Building the Kantorovich potential of five electrons on 10 sites of a square lattice

A finite lattice model has five electrons, at most one per site. The sites are A (0,0), B (1,0), C (2,0), D (0,1), E (1,1), F (2,1), G (3,1), H (0,2), J (1,2), K (2,2):

  A B C
  D E F G
  H J K

The softened Coulomb pair energy 240/(r + 2) is rounded to w = 80, 70, 60, 57, 50, 48, 46 at squared distances r² = 1, 2, 4, 5, 8, 9, 10. The mean occupations are ρ = A 0.95, B 0.35, C 0.2, D 0.5, E 0.55, F 0.35, G 0.2, H 0.5, J 0.95, K 0.45. A plan is a mixture of configurations (lists of occupied sites) with these means, and V is the least mean repulsion of any plan. No quantum state with these occupations has less.

The pair energies are
   B  C  D  E  F  G  H  J  K
A 80 60 80 70 57 46 60 57 50
B    80 70 80 70 57 57 60 57
C       57 70 80 70 50 57 60
D          80 60 48 80 70 57
E             80 60 70 80 70
F                80 57 70 80
G                   46 57 70
H                      80 60
J                         80

Given any potential u on the sites, call a configuration's repulsion minus its sum of u its net energy. If c is the lowest of the 252 net energies, averaging gives V ≥ c + Σ u_i ρ_i. Start from the Hartree potential Σ_{j≠i} w_ij ρ_j, rounded: u = A 254, B 318, C 300, D 319, E 331, F 316, G 271, H 298, J 277, K 294. The lowest is BCDHK, with c = 628 − 318 − 300 − 319 − 298 − 294 = −901, so V ≥ −901 + 1463.4 = 562.4.

If every lowest configuration has at most k electrons in a set S, but ρ(S) > k, raising u on S by δ gains δ(ρ(S) − k), until a fuller configuration ties. Each step scans many sets for an S with a large gain. It lists the configurations that are lowest, then one that ties with them soonest and its present net energy.
1. S = AJ has ρ = 1.9 but gets none from BCDHK. ACDGJ has 2 there, at 602 − 254 − 300 − 319 − 271 − 277 = −819, so δ = 82/2 = 41. Now u = (295, 318, 300, 319, 331, 316, 271, 298, 318, 294), c = −901, V ≥ 640.3.
2. S = AEJ has ρ = 2.45 but gets at most 2 from ACDGJ, BCDHK, BCDJK. ACEGJ has 3 there, at 627 − 295 − 300 − 331 − 271 − 318 = −888, so δ = 13. Now u = (308, 318, 300, 319, 344, 316, 271, 298, 331, 294), c = −927, V ≥ 646.15.
3. S = ABDEHJK has ρ = 4.25 but gets at most 4 from ACDGJ, ACEGJ, ACEHJ. ABEJK has 5 there, at 684 − 308 − 318 − 344 − 331 − 294 = −911, so δ = 16. Now u = (324, 334, 300, 335, 360, 316, 271, 314, 347, 310), c = −991, V ≥ 650.15.
4. S = DEFHJK has ρ = 3.3 but gets 3 from ABEJK, ACEHJ. ADEJK has 4 there, at 694 − 324 − 335 − 360 − 347 − 310 = −982, so δ = 9. Now u = (324, 334, 300, 344, 369, 325, 271, 323, 356, 319), c = −1018, V ≥ 652.85.
5. S = ABDFH has ρ = 2.65 but gets 2 from ABEJK, ACEHJ, ADEJK, BDEJK. ABDJK has 3 there, at 661 − 324 − 334 − 344 − 356 − 319 = −1016, so δ = 2. Now u = (326, 336, 300, 346, 369, 327, 271, 325, 356, 319), c = −1022, V ≥ 654.15.
6. S = CFGK has ρ = 1.2 but gets 1 from ABDJK, ABEJK, ABFHJ, ACEHJ, ADEJK, AEFHJ, BDEJK. ACDJK has 2 there, at 628 − 326 − 300 − 346 − 356 − 319 = −1019, so δ = 3. Now u = (326, 336, 303, 346, 369, 330, 274, 325, 356, 322), c = −1025, V ≥ 654.75.
7. S = G has ρ = 0.2 but gets none from ABDJK, ABEJK, ABFHJ, ACDJK, ACEHJ, ACEHK, ADEJK, AEFHJ, BDEJK. AEGHJ has 1 there, at 626 − 326 − 369 − 274 − 325 − 356 = −1024, so δ = 1. Now u = (326, 336, 303, 346, 369, 330, 275, 325, 356, 322), c = −1025, V ≥ 654.95.
8. S = ABCDEFG has ρ = 3.1 but gets 3 from ABDJK, ABEJK, ABFHJ, ACDJK, ACEHJ, ACEHK, ADEJK, AEFHJ, AEGHJ, BDEJK. ADEGJ has 4 there, at 648 − 326 − 346 − 369 − 275 − 356 = −1024, so δ = 1. Now u = (327, 337, 304, 347, 370, 331, 276, 325, 356, 322), c = −1028, V ≥ 655.05.

The lowest configurations can now be mixed into ρ, and such a plan attains the bound:
probability | configuration | repulsion | sum of u
0.3 | ABFHJ | 80 + 57 + 60 + 57 + 70 + 57 + 60 + 57 + 70 + 80 = 648 | 1676
0.2 | ADEJK | 80 + 70 + 57 + 50 + 80 + 70 + 57 + 80 + 70 + 80 = 694 | 1722
0.15 | ACDJK | 60 + 80 + 57 + 50 + 57 + 57 + 60 + 70 + 57 + 80 = 628 | 1656
0.1 | ADEGJ | 80 + 70 + 46 + 57 + 80 + 48 + 70 + 60 + 80 + 57 = 648 | 1676
0.1 | AEGHJ | 70 + 46 + 60 + 57 + 60 + 70 + 80 + 46 + 57 + 80 = 626 | 1654
0.05 | ACEHK | 60 + 70 + 60 + 50 + 70 + 50 + 60 + 70 + 70 + 60 = 620 | 1648
0.05 | AEFHJ | 70 + 57 + 60 + 57 + 80 + 70 + 80 + 57 + 70 + 80 = 681 | 1709
0.05 | BDEJK | 70 + 80 + 60 + 57 + 80 + 70 + 57 + 80 + 70 + 80 = 704 | 1732
Hence V = 0.3·648 + 0.2·694 + 0.15·628 + 0.1·648 + 0.1·626 + 0.05·620 + 0.05·681 + 0.05·704 = 655.05, which is 76.91 below the mean field, Σ_{i<j} w_ij ρ_i ρ_j ≈ 731.96. Relative to that 76.91, the gap was 120% initially, 12% after step 2, 2.9% after step 4, 0.39% after step 6 and 0.13% after step 7.

An error in the potential leaves the bound valid, at this price:
change | a lowest configuration | change in c | change in Σ u_i ρ_i | loss
u_A + 5 | ABDJK | −5 | 4.75 | 0.25
u_A − 5 | BDEJK | 0 | −4.75 | 4.75
u_E + 5 | ABEJK | −5 | 2.75 | 2.25
u_E − 5 | ABDJK | 0 | −2.75 | 2.75
u_H + 5 | ABFHJ | −5 | 2.5 | 2.5
u_H − 5 | ABDJK | 0 | −2.5 | 2.5
u_B + 5 | ABDJK | −5 | 1.75 | 3.25
u_B − 5 | ACDJK | 0 | −1.75 | 1.75